Rydberg blockade on an 8×2 array, at detuning Δ = 4

16 atoms sit on a square grid of spacing 1:
  1  2
  3  4
  5  6
  7  8
  9 10
 11 12
 13 14
 15 16
A radius of 1.6 blockades 36 pairs. No such pair may be doubly excited. In units of half the Rabi frequency, H = −Σ σˣᵢ − Δk on the allowed configurations, where k counts excited atoms and Δ = 4. Bound the lowest energy E₀.

Bounds, including those on Hψ/ψ, ⟨k⟩ and the cliques' levels, are rounded outwards (lower ones down, upper ones up). Widths come from the printed bounds.

Keeping the blockade only inside the cliques {1,2,3,4}, {5,6,7,8}, {9,10,11,12}, {13,14,15,16} enlarges the space, which can only lower the energy. Each clique is then a superatom whose drive grows as √size, with lowest level −(4 + √(16 + 4×4))/2 > −4.829, so E₀ ≥ −4×4.829 = −19.316.

Off-diagonal elements are ≤ 0, so E₀ ≥ min Hψ/ψ for any ψ > 0 (Barta). The N(k) configurations with k excitations leave at most F(k) atoms free to be excited. Take ψ = 1.2ᵏ. Then Hψ/ψ (last column) is lowest for an excited set that leaves the most free:
k | N | such a set | its free atoms | F | −k/1.2 − 4k − 1.2F ≥
0 | 1 | {} | {1…16} | 16 | −19.2
1 | 16 | {1} | {5…16} | 12 | −19.24
2 | 84 | {1,5} | {9…16} | 8 | −19.27
3 | 160 | {1,5,9} | {13,14,15,16} | 4 | −19.3
4 | 80 | {1,5,9,13} | {} | 0 | −19.34
So this ψ gives E₀ ≥ −19.34. From above, ψ = 1.8ᵏ weights the rows by N×3.24ᵏ ≈ 1, 51.8, 882, 5442, 8816. The unrounded weights give ⟨k⟩ ≥ 3.515, so E₀ ≤ −(4 + 2/1.8)⟨k⟩ ≤ −17.96.

Now let ψ be any function of k. Barta gives E₀ ≥ −19.32 if every ratio r(k) = ψ(k+1)/ψ(k) has F(k)r(k) ≤ 19.32 − 4k − k/r(k−1). Rounding each down:
  r(0) = 19.32/16 → 1.207
  r(1) = (19.32 − 4 − 1/1.207)/12 → 1.207
  r(2) = (19.32 − 8 − 2/1.207)/8 → 1.207
  r(3) = (19.32 − 12 − 3/1.207)/4 → 1.208
and finally 19.32 − 16 − 4/1.208 ≈ 0.0087 ≥ 0. This is a tridiagonal eigenproblem with squared off-diagonals (k+1)F(k) = 16, 24, 24, 16. Rayleigh's upper bound replaces F(k) by its mean (k+1)N(k+1)/N(k), giving 16, 2²×84/16 ≈ 21.0, 3²×160/84 ≈ 17.1, 4²×80/160 ≈ 8.00.

Barta's and Rayleigh's bounds, each optimized separately, with parameters counted after symmetry and widths relative to the 2.5005 that driving provably gains below −16:
  ψ(k), from the two tridiagonal eigenvalues (4 parameters): [−19.3138, −18.0126], 52%
  a factor per excited atom (4 parameters): [−19.3138, −18.3946], 37%
  × a function of k (7 parameters): [−19.2614, −18.3973], 35%
  × a factor per free atom (10 parameters): [−18.6127, −18.4861], 5.1%
  eigenvector (all 341 configurations): [−18.5006, −18.5005]

Eigenvectors also give E₀ ≥ −17.6284 at Δ = 3.75 and −19.3836 at 4.25. By concavity in Δ, the ground state's ⟨k⟩ lies between 4(18.5005 − 17.6284) = 3.4884 and 4(19.3836 − 18.5005) = 3.5324. So a measurement finds one of the 80 maximum independent sets with probability ≥ ⟨k⟩ − 3 ≥ 0.4884 (numerically 0.60).